13 repelling beads joined by 12 springs into a star with arms of 4, 4 and 4 springs

Classical beads a to m move in three dimensions. Each of the springs ab, bc, cd, de, ef, ej, fg, gh, hi, jk, kl, lm has the energy r²/2, and each of the 78 pairs of beads adds 1/r, r being their distance. Springs can cross. Enclose the lowest energy E₀.

Bounds are rounded outwards (lower ones down, upper ones up), the best c down, and energies in other dimensions up. Gaps come from the printed bounds.

For any w > 0, 1/r ≥ m(w) − wr²/2 with m = (3/2)w^(1/3), and equality at w = 1/r³. Giving each pair a weight w leaves Σ m(w) plus a quadratic form in the positions, with the matrix Ω = L − L(w), where L is the springs' graph Laplacian and L(w) that of the weights. So Ω ⪰ 0 proves E₀ ≥ Σ m(w).

Equal weights. The degrees are 1, 2, 2, 2, 3, 2, 2, 2, 1, 2, 2, 2, 1, and det(λ − L) = λ(λ − 1)²(λ³ − 6λ² + 9λ − 1)²(λ⁴ − 10λ³ + 33λ² − 40λ + 13). Its lowest nonzero root, 0.120615, must cover the eigenvalue 13w of L(w), so w = 0.009278 (rounded down) and E₀ ≥ 24.58.

Paths. There are 12, 12, 12, 12, 12, 9, 6, 3 pairs at graph distances D = 1, 2, 3, 4, 5, 6, 7, 8. Try w = c/D³. By Cauchy–Schwarz a pair's r² is at most D times the sum of r² along a shortest path, so it loads each spring there by c/D², shared equally among such paths. The loads, divided by c, are
de ef ej: 1 + 3/4 + 5/9 + 7/16 + 8/25 + 6/36 + 4/49 + 2/64 = 3.3426
cd fg jk: 1 + 2/4 + 4/9 + 5/16 + 6/25 + 6/36 + 4/49 + 2/64 = 2.7765
bc gh kl: 1 + 2/4 + 2/9 + 3/16 + 4/25 + 4/36 + 4/49 + 2/64 = 2.2937
ab hi lm: 1 + 1/4 + 1/9 + 1/16 + 2/25 + 2/36 + 2/49 + 2/64 = 1.6312
Loads up to 1 keep Ω ⪰ 0, so c ≈ 0.2992. The unrounded c gives m ≈ 1.0032, 0.5016, 0.3344, 0.2508, 0.2006, 0.1672, 0.1433, 0.1254 and E₀ ≥ 30.22. Testing Ω directly allows c = 0.3913, for 33.05.

Free weights. E is convex in the Gram matrix of the beads, so its minimum in 12 dimensions is easy to find, and its unrounded distances give the best w, here rounded down.
pairs | D | r | w | m
ab hi lm | 1 | 1.148 | 0.66 | 1.3060
bc gh kl | 1 | 1.319 | 0.435 | 1.1365
cd fg jk | 1 | 1.430 | 0.342 | 1.0490
de ef ej | 1 | 1.565 | 0.26 | 0.9574
ac gi km | 2 | 2.467 | 0.0665 | 0.6077
bd fh jl | 2 | 2.749 | 0.0481 | 0.5455
ce eg ek | 2 | 2.995 | 0.0372 | 0.5007
df dj fj | 2 | 2.711 | 0.0502 | 0.5533
ad fi jm | 3 | 3.897 | 0.0168 | 0.3842
be eh el | 3 | 4.314 | 0.0124 | 0.3472
cf cj dg dk fk gj | 3 | 4.013 | 0.0154 | 0.3732
ae ei em | 4 | 5.462 | 0.00613 | 0.2745
bf bj dh dl fl hj | 4 | 5.274 | 0.00681 | 0.2843
cg ck gk | 4 | 5.187 | 0.00716 | 0.2891
af aj di dm fm ij | 5 | 6.390 | 0.00383 | 0.2347
bg bk ch cl gl hk | 5 | 6.364 | 0.00387 | 0.2355
ag ak ci cm gm ik | 6 | 7.427 | 0.00244 | 0.2019
bh bl hl | 6 | 7.472 | 0.00239 | 0.2006
ah al bi bm hm il | 7 | 8.486 | 0.00163 | 0.1765
ai am im | 8 | 9.461 | 0.00118 | 0.1585
Ω has the diagonal 0.232, 0.815, 1.062, 1.181, 2.053, 1.181, 1.062, 0.815, 0.232, 1.181, 1.062, 0.815, 0.232, and exact elimination finds only the positive pivots 0.232, 0.318, 0.354, 0.290, 0.625, 0.694, 0.564, 0.340, 0.0008, 0.254, 0.163, 0.01. So E₀ ≥ 33.967. Weights of 14 digits (0.01 s) give 33.986853, and with the best of 150 descents in 3D,
33.986853 ≤ E₀ ≤ 33.986854.

Relative to the upper bound, the gap is 28% with equal weights, 11% with paths, 2.8% with the best c and under 0.0001% with free weights. The relaxed optimum spans 2 dimensions (numerically), with Σx² = 89.8, 89.8 along its principal axes. In a ground state the form ½ Σ Ω_ij x_i·x_j of the 14-digit weights can't exceed their gap, 1×10⁻⁶. Past its lowest 3, the eigenvalues of that Ω exceed 0.092, so the squared distances from a plane sum to at most 3×10⁻⁵. In 1D the best found is 53.535.